Testing whether energies add for a linear-plus-quadratic potential in four dimensions

(a) A particle in four dimensions has H = −∇² + V with V = 2r² − 9r (ħ²/2m = 1). E₀ is its lowest energy. The ground state has no node, so work among radial states. Here ∇²ψ = ψ″ + 3ψ′/r, with weight r³. Let e₁ and e₂ be the corresponding energies with V replaced by V₁ = r² − 9r and by V₂ = r². Prove or refute the claim E₀ ≥ e₁ + e₂.
(b) As in (a), with V = 4r² − 9r, V₁ = 2r² − 9r and V₂ = 2r².
(c) As in (a), with V = 9r² − 9r, V₁ = 9r²/2 − 9r and V₂ = 9r²/2.

Bounds are rounded outwards (lower ones down, upper ones up). Percentages and bounds on e₁ + e₂ come from the rounded numbers as printed.

(a) Adding the two Hamiltonians counts the kinetic energy twice, so the claim is not automatic. For real W(r), integrating ‖ψ′ + Wψ‖² by parts gives H = A†A + U, with A = d/dr + W and U = V + div W − W², where div W = W′ + 3W/r (it is enough to treat ψ that vanish near r = 0). As A†A ≥ 0, H ≥ inf U, and a number lies under U if the difference can be written with no negative term.

For V₁. Take ψ = φ = r²⁰ e^(−5r), so that ψ′/φ = 20/r − 5. Averaging over the normalized φ², ⟨rⁿ⁺¹⟩/⟨rⁿ⟩ = (n + 44)/10, so ⟨1/r²⟩ = 50/903, ⟨1/r⟩ = 10/43, ⟨r⟩ = 22/5 and ⟨r²⟩ = 99/5. Then
  kinetic = ⟨25 − 200/r + 400/r²⟩ = 25 − 2000/43 + 20000/903 = 575/903
  potential = ⟨r² − 9r⟩ = 99/5 − 198/5 = −99/5
and e₁ ≤ 575/903 − 99/5 = −86522/4515 < −19.16.

For V₂. Take ψ = φ = e^(−r²/2), so that ψ′/φ = −r. Averaging over the normalized φ², ⟨rⁿ⁺²⟩/⟨rⁿ⟩ = (n + 4)/2, so ⟨r²⟩ = 2. Then
  kinetic = ⟨r²⟩ = 2
  potential = ⟨r²⟩ = 2
and e₂ ≤ 2 + 2 = 4.

For V. With W = ar, U = (2 − a²)r² − 9r + 4a, and inf U is largest near a = 0.349. For W = r/2,
  div W = 2 and W² = r²/4
  U = 7r²/4 − 9r + 2
  U + 67/7 = 7r²/4 − 9r + 81/7 = (7/4)(r − 18/7)² ≥ 0
so E₀ ≥ −67/7 > −9.58.

So e₁ + e₂ ≤ −15.16 < −9.58 ≤ E₀, and the claim is true here. Numerically (uncertified) e₁ ≈ −19.210, e₂ ≈ 4.000 and E₀ ≈ −8.518, so the sum is off by 416% of the zero-point energy (1.61).

(b) For V₁. Take ψ = φ = r⁵ e^(−3r), so that ψ′/φ = 5/r − 3. Averaging over the normalized φ², ⟨rⁿ⁺¹⟩/⟨rⁿ⟩ = (n + 14)/6, so ⟨1/r²⟩ = 3/13, ⟨1/r⟩ = 6/13, ⟨r⟩ = 7/3 and ⟨r²⟩ = 35/6. Then
  kinetic = ⟨9 − 30/r + 25/r²⟩ = 9 − 180/13 + 75/13 = 12/13
  potential = ⟨2r² − 9r⟩ = 35/3 − 21 = −28/3
and e₁ ≤ 12/13 − 28/3 = −328/39 < −8.4102.

For V₂. Take ψ = φ = e^(−3r²/4), so that ψ′/φ = −3r/2. Averaging over the normalized φ², ⟨rⁿ⁺²⟩/⟨rⁿ⟩ = (n + 4)/3, so ⟨r²⟩ = 4/3. Then
  kinetic = ⟨9r²/4⟩ = 3
  potential = ⟨2r²⟩ = 8/3
and e₂ ≤ 3 + 8/3 = 17/3 < 5.6667.

For V. With W = ar, U = (4 − a²)r² − 9r + 4a, and inf U is largest near a = 0.949. For W = 15r/16,
  div W = 15/4 and W² = 225r²/256
  U = 799r²/256 − 9r + 15/4
  U + 137/50 = 799r²/256 − 9r + 649/100 = (799/256)(r − 1152/799)² + 151/79900 ≥ 0
so E₀ ≥ −137/50 = −2.74.

So e₁ + e₂ ≤ −2.7435 < −2.7400 ≤ E₀, and the claim is true here. Numerically (uncertified) e₁ ≈ −8.51752, e₂ ≈ 5.65685 and E₀ ≈ −2.05137, so the sum is off by 27% of the zero-point energy (3.01).

(c) For V₁. With W = ar, U = (9/2 − a²)r² − 9r + 4a, and inf U is largest near a = 1.09. For W = r,
  div W = 4 and W² = r²
  U = 7r²/2 − 9r + 4
  U + 9/5 = 7r²/2 − 9r + 29/5 = (7/2)(r − 9/7)² + 1/70 ≥ 0
so e₁ ≥ −9/5 = −1.8.

For V₂. With W = ar, U = (9/2 − a²)r² + 4a, and inf U is largest near a = 2.12. For W = 53r/25,
  div W = 212/25 and W² = 2809r²/625
  U = 7r²/1250 + 212/25
  U − 212/25 = 7r²/1250 ≥ 0
so e₂ ≥ 212/25 = 8.48.

For V. The state ψ = e^(−a²r²/2) has ⟨rⁿ⁺²⟩/⟨rⁿ⟩ = (n + 4)/(2a²) and ⟨r⟩ = 3√π/(4a), and kinetic energy 2a². So ⟨H⟩ = 2a² + 18/a² − 27√π/(4a), which has a minimum near a = 1.47, and a = 3/2 gives E₀ ≤ 9/2 + 8 − 9√π/2 = 25/2 − 9√π/2 < 4.53.

So E₀ ≤ 4.53 < 6.68 ≤ e₁ + e₂, and the claim is false. Numerically (uncertified) e₁ ≈ −1.100, e₂ ≈ 8.485 and E₀ ≈ 4.491, so the sum is off by 43% of the zero-point energy (6.74).